Bounds on the spin states of a tetrahedron of two-orbital ions with 12 electrons

The cluster has eight orbitals and 12 electrons, with model parameters in eV:
- ions A, B, C and D: orbitals a and b at ε = 0, with b raised by 0.5; U = 2.5, J = 0.5
Each atom has Σ εᵢnᵢ + U Σ nᵢ↑nᵢ↓, plus Kanamori's (U − 5J/2)nᵢnⱼ − 2J Sᵢ·Sⱼ + J(c†ᵢ↑c†ᵢ↓cⱼ↓cⱼ↑ + h.c.) for each pair of its orbitals. The hopping −t Σσ (c†ᵢσ cⱼσ + h.c.) has t = 0.6 for A(a)–B(a), B(a)–C(a), C(a)–D(a), A(a)–D(a), A(a)–C(a) and B(a)–D(a); t = 0.15 for A(b)–B(b), B(b)–C(b), C(b)–D(b), A(b)–D(b), A(b)–C(b) and B(b)–D(b).

E(S) is this finite model's lowest energy with total spin S, measured from 22 eV, the rounded minimum without hopping. Which spin is lowest, and how much of the Hilbert space does a proof need?

Bounds are rounded outwards (lower ones down, upper ones up, after a tiny safety margin that can shift even round values). Unless stated otherwise, differences and percentages come from the printed numbers.

Write n(s) for an atom with n electrons and spin s. The atomic multiplets used below are
- A, B, C and D: 1(1/2) at 0.5; 2(1) at 1.5; 2(0) at 2.293, 2.5 and 3.707; 3(1/2) at 5.5 and 6; 4(0) at 11

Sort the states of spin S into classes by the multiplet on each atom, merging classes that differ by a symmetry of the bond pattern. If a state's parts have lengths xₖ, then ⟨H⟩ ≥ Σ fₖxₖ² − 2Σ τₖₗxₖxₗ, where fₖ is class k's atomic energy and τₖₗ, for l < k, is the norm of the hopping between two classes. So this comparison matrix's lowest eigenvalue bounds E(S) from below. H also conserves the parity of the electron count in each of {A(a), B(a), C(a), D(a)} and {A(b), B(b), C(b), D(b)}, so each parity sector can have its own matrix, and E(S) is at least the least of their bounds. Numerically a lowest state lies in (even, even) for S = 0 and 1 and (odd, odd) for S = 2. There the matrix has 17 classes for S = 0, 13 classes for S = 1 and four classes for S = 2, of which the table lists the main ones. Hopping within a class lowers f by the amount shown.

class | A B C D | f | τ to earlier rows, S = 0 | τ to earlier rows, S = 1 | τ to earlier rows, S = 2 | x² at the bound, S = 0 | true weight
1 | 3(1/2) 3(1/2) 3(1/2) 3(1/2) | 0 | – | – | no such state | 0.004 | 0.950
2 | 3(1/2) 3(1/2) 3(1/2) 3(1/2) | 0.5 | no such state | no such state | – | – | –
3 | 3(1/2) 3(1/2) 3(1/2) 3(1/2) | 1 | – | – | no such state | 0.281 | 0.004
4 | 4(0) 3(1/2) 3(1/2) 2(1) | 1.5 | no such state | no such state | 1.15 to 2, 0.859 within | – | –
5 | 4(0) 3(1/2) 3(1/2) 2(1) | 2 | 1.30 to 3, 1.12 within | 1.23 to 3, 1.32 within | no such state | 0.363 | 0.0003
6 | 4(0) 3(1/2) 3(1/2) 2(0) | 2.293 | 0.480 to 1, 0.459 to 3, 0.398 to 5, 0.382 within | 0.392 to 1, 0.459 to 3, 0.398 to 5, 0.404 within | no such state | 0.029 | 0.044
7 | 4(0) 3(1/2) 3(1/2) 2(0) | 3 | 1.22 to 3, 0.650 to 5, 0.230 to 6, 0.975 within | 0.972 to 3, 0.556 to 5, 0.230 to 6, 0.975 within | no such state | 0.130 | <10⁻⁵
8 | 4(0) 4(0) 2(1) 2(1) | 3 | 1.50 to 5 | 1.37 to 5 | no such state | 0.045 | <10⁻⁵
9 | 4(0) 3(1/2) 3(1/2) 2(0) | 3.293 | 0.277 to 3, 0.240 to 5, 0.139 to 7, 0.750 within | 0.277 to 3, 0.240 to 5, 0.139 to 7, 1.26 within | no such state | 0.020 | 0.00005
10 | 4(0) 3(1/2) 3(1/2) 2(0) | 3.707 | 0.199 to 1, 1.11 to 3, 0.960 to 5, 0.106 to 6, 0.554 to 7, 0.187 within | 0.162 to 1, 1.11 to 3, 0.960 to 5, 0.106 to 6, 0.554 to 7, 0.315 within | no such state | 0.069 | 0.001
11 | 4(0) 4(0) 2(1) 2(0) | 4 | no such state | 1.06 to 5, 1.06 to 7 | no such state | – | –
12 | 4(0) 3(1/2) 3(1/2) 2(0) | 4.707 | 0.115 to 3, 0.0994 to 5, 0.0574 to 7, 0.424 to 9, 1.53 within | 0.115 to 3, 0.0994 to 5, 0.0574 to 7, 0.424 to 9, 1.62 within | no such state | 0.009 | <10⁻⁵
13 | 4(0) 4(0) 2(0) 2(0) | 5 | 1.50 to 7 | no such state | no such state | 0.008 | <10⁻⁵
14 | 4(0) 4(0) 3(1/2) 1(1/2) | 6 | 1.04 to 5, 0.115 to 6, 0.600 to 7, 1.04 to 8, 0.277 to 10, 0.600 to 13, 0.150 within | 1.04 to 5, 0.0994 to 6, 0.600 to 7, 0.849 to 8, 0.240 to 10, 0.849 to 11, 0.150 within | no such state | 0.024 | <10⁻⁵
the rest | … | … | … | … | … | 0.018 | 0.0002

With their entries unrounded, the whole matrices' lowest eigenvalues are at least −2.094, −2.083 and −0.584. Next, keep all states below a cut in f. Alone they give an upper bound. Keeping their coupling to the rest, whose own block is replaced by floors from its comparison matrix, gives a lower bound. For S = 0 the cuts keep 10, 128 and 266 of 336 states. The last row is a verified diagonalization, and the others took 0.9 s in all.

method | E(0) | E(1) | E(2)
classes by charge alone | ≥ −2.620 | ≥ −2.222 | ≥ −1.317
classes by multiplet | ≥ −2.094 | ≥ −2.083 | ≥ −0.846
classes by multiplet and parity | ≥ −2.094 | ≥ −2.083 | ≥ −0.846
cut at 1 eV | [−2.094, 0.001] | [−2.083, 0.001] | [−0.846, 0.001]
cut at 3 eV | [−0.852, −0.105] | [−0.328, −0.074] | [−0.069, −0.068]
cut at 6 eV | [−0.110, −0.109] | [−0.076, −0.075] | [−0.069, −0.068]
all states | [−0.1095, −0.1094] | [−0.0759, −0.0758] | [−0.0687, −0.0686]

For S = 0 the multiplet bound in the sector shown misses the last row's upper end by 1.9846 eV, or 1814% of |E(0)|, which measures the gain from hopping. Making the true state's couplings between classes all negative accounts for 5% of the unrounded slack; that part is interference around loops of classes. The ground state is a singlet, and the triplet is 33.5 to 33.7 meV higher. Given its upper bound, the rows down to the cut at 6 eV already exclude the other spins shown.

With every hopping scaled, the bound by multiplet and parity and a numerical eigenvector give these brackets.

factor | E(0) | E(1) | E(2) | width/|E(0)|
0.25 | [−0.00752, −0.00694] | [−0.00502, −0.00463] | [−0.00001, 0.00001] | 8.4%
0.5 | [−0.095, −0.027] | [−0.068, −0.018] | [−0.00001, 0.00001] | 252%
1.5 | [−4.320, −0.585] | [−4.290, −0.615] | [−2.174, −0.729] | 638%
2 | [−6.625, −1.396] | [−6.544, −1.455] | [−3.525, −1.690] | 375%